Rydberg blockade on a 15-site patch of the square lattice, at detuning Δ = 1

15 atoms sit on a square grid of spacing 1 (dots are empty):
  .  .  .  1
  .  2  3  4
  .  5  6  7
  8  9 10 11
 12 13 14 15
A radius of 1.6 blockades 37 pairs. No such pair may be doubly excited. In units of half the Rabi frequency, H = −Σ σˣᵢ − Δk on the allowed configurations, where k counts excited atoms and Δ = 1. Bound the lowest energy E₀.

Bounds, including those on Hψ/ψ, ⟨k⟩ and the cliques' levels, are rounded outwards (lower ones down, upper ones up). Widths come from the printed bounds.

Keeping the blockade only inside the cliques {1}, {2,5}, {3,4,6,7}, {8,9,12,13}, {10,11,14,15} enlarges the space, which can only lower the energy. Each clique is then a superatom whose drive grows as √size, with lowest level −(1 + √(1 + 4×4))/2 > −2.562, −(1 + √(1 + 4×2))/2 = −2 and −(1 + √(1 + 4×1))/2 > −1.619, so E₀ ≥ −3×2.562 − 2 − 1.619 = −11.305.

Off-diagonal elements are ≤ 0, so E₀ ≥ min Hψ/ψ for any ψ > 0 (Barta). The N(k) configurations with k excitations leave at most F(k) atoms free to be excited. Take ψ = 0.8ᵏ. Then Hψ/ψ (last column) is lowest for an excited set that leaves the most free:
k | N | such a set | its free atoms | F | −k/0.8 − k − 0.8F ≥
0 | 1 | {} | {1…15} | 15 | −12
1 | 15 | {1} | {2,5…15} | 12 | −11.85
2 | 68 | {1,2} | {7…15} | 9 | −11.7
3 | 113 | {1,2,7} | {8,9,12,13,14,15} | 6 | −11.55
4 | 64 | {1,2,7,15} | {8,9,12,13} | 4 | −12.2
5 | 9 | {1,2,7,8,14} | {} | 0 | −11.25
So this ψ gives E₀ ≥ −12.20. From above, ψ = 0.8ᵏ weights the rows by N×0.64ᵏ ≈ 1, 9.60, 27.9, 29.6, 10.7, 0.966. The unrounded weights give ⟨k⟩ ≥ 2.531, so E₀ ≤ −(1 + 2/0.8)⟨k⟩ ≤ −8.85.

Now let ψ be any function of k. Barta gives E₀ ≥ −11.76 if every ratio r(k) = ψ(k+1)/ψ(k) has F(k)r(k) ≤ 11.76 − k − k/r(k−1). Rounding each down:
  r(0) = 11.76/15 → 0.784
  r(1) = (11.76 − 1 − 1/0.784)/12 → 0.79
  r(2) = (11.76 − 2 − 2/0.79)/9 → 0.803
  r(3) = (11.76 − 3 − 3/0.803)/6 → 0.837
  r(4) = (11.76 − 4 − 4/0.837)/4 → 0.745
and finally 11.76 − 5 − 5/0.745 ≈ 0.049 ≥ 0. This is a tridiagonal eigenproblem with squared off-diagonals (k+1)F(k) = 15, 24, 27, 24, 20. Rayleigh's upper bound replaces F(k) by its mean (k+1)N(k+1)/N(k), giving 15, 2²×68/15 ≈ 18.1, 3²×113/68 ≈ 15.0, 4²×64/113 ≈ 9.06, 5²×9/64 ≈ 3.52.

Or each excited atom brings its own factor:
atoms | neighbours | factor | true occupation ≈
1 | 1: {3,4} | 1.2 | 0.65
2 | 2: {3,5,6} | 0.91 | 0.49
12 | 12: {8,9,13} | 0.65 | 0.27
15 | 15: {10,11,14} | 0.86 | 0.44
4 | 4: {1,3,6,7} | 0.59 | 0.04
8 | 8: {5,9,12,13} | 0.65 | 0.14
7 | 7: {3,4,6,10,11} | 1.15 | 0.55
11 | 11: {6,7,10,14,15} | 0.46 | 0.03
13 | 13: {8,9,10,12,14} | 0.64 | 0.13
14 | 14: {9,10,11,13,15} | 0.84 | 0.14
3 | 3: {1,2,4,5,6,7} | 0.26 | 0.004
5 | 5: {2,3,6,8,9,10} | 0.91 | 0.13
9 | 9: {5,6,8,10,12,13,14} | 0.64 | 0.07
6 | 6: {2,3,4,5,7,9,10,11} | 0.34 | 0.02
10 | 10: {5,6,7,9,11,13,14,15} | 0.45 | 0.01
Of the 270 configurations, none is worse than the first of these three:
  {3,10,12} excited, none free: −3 − 1/0.26 − 1/0.45 − 1/0.65 ≥ −10.607
  {3,8,10} excited, none free: −3 − 1/0.26 − 1/0.65 − 1/0.45 ≥ −10.607
  {3,11} excited, {8,9,12,13} free: −2 − 1/0.26 − 1/0.46 − 2×0.65 − 2×0.64 ≥ −10.601
So E₀ ≥ −10.607, against −12.20 with one factor.

Barta's and Rayleigh's bounds, each optimized separately, with parameters counted after symmetry and widths relative to the 4.5708 that driving provably gains below −5:
  ψ(k), from the two tridiagonal eigenvalues (5 parameters): [−11.7516, −8.9389], 62%
  a factor per excited atom (15 parameters): [−10.5389, −9.5318], 22%
  × a function of k (19 parameters): [−10.1811, −9.5393], 14%
  × a factor per free atom (30 parameters, 0.1 s): [−9.7517, −9.5679], 4.0%
  × pair factors at distance 2 in the blockade graph (65 parameters, 0.2 s): [−9.6865, −9.5690], 2.6%
  eigenvector (all 270 configurations): [−9.5709, −9.5708]

Eigenvectors also give E₀ ≥ −8.8285 at Δ = 0.75 and −10.3855 at 1.25. By concavity in Δ, the ground state's ⟨k⟩ lies between 4(9.5708 − 8.8285) = 2.9692 and 4(10.3855 − 9.5708) = 3.2588.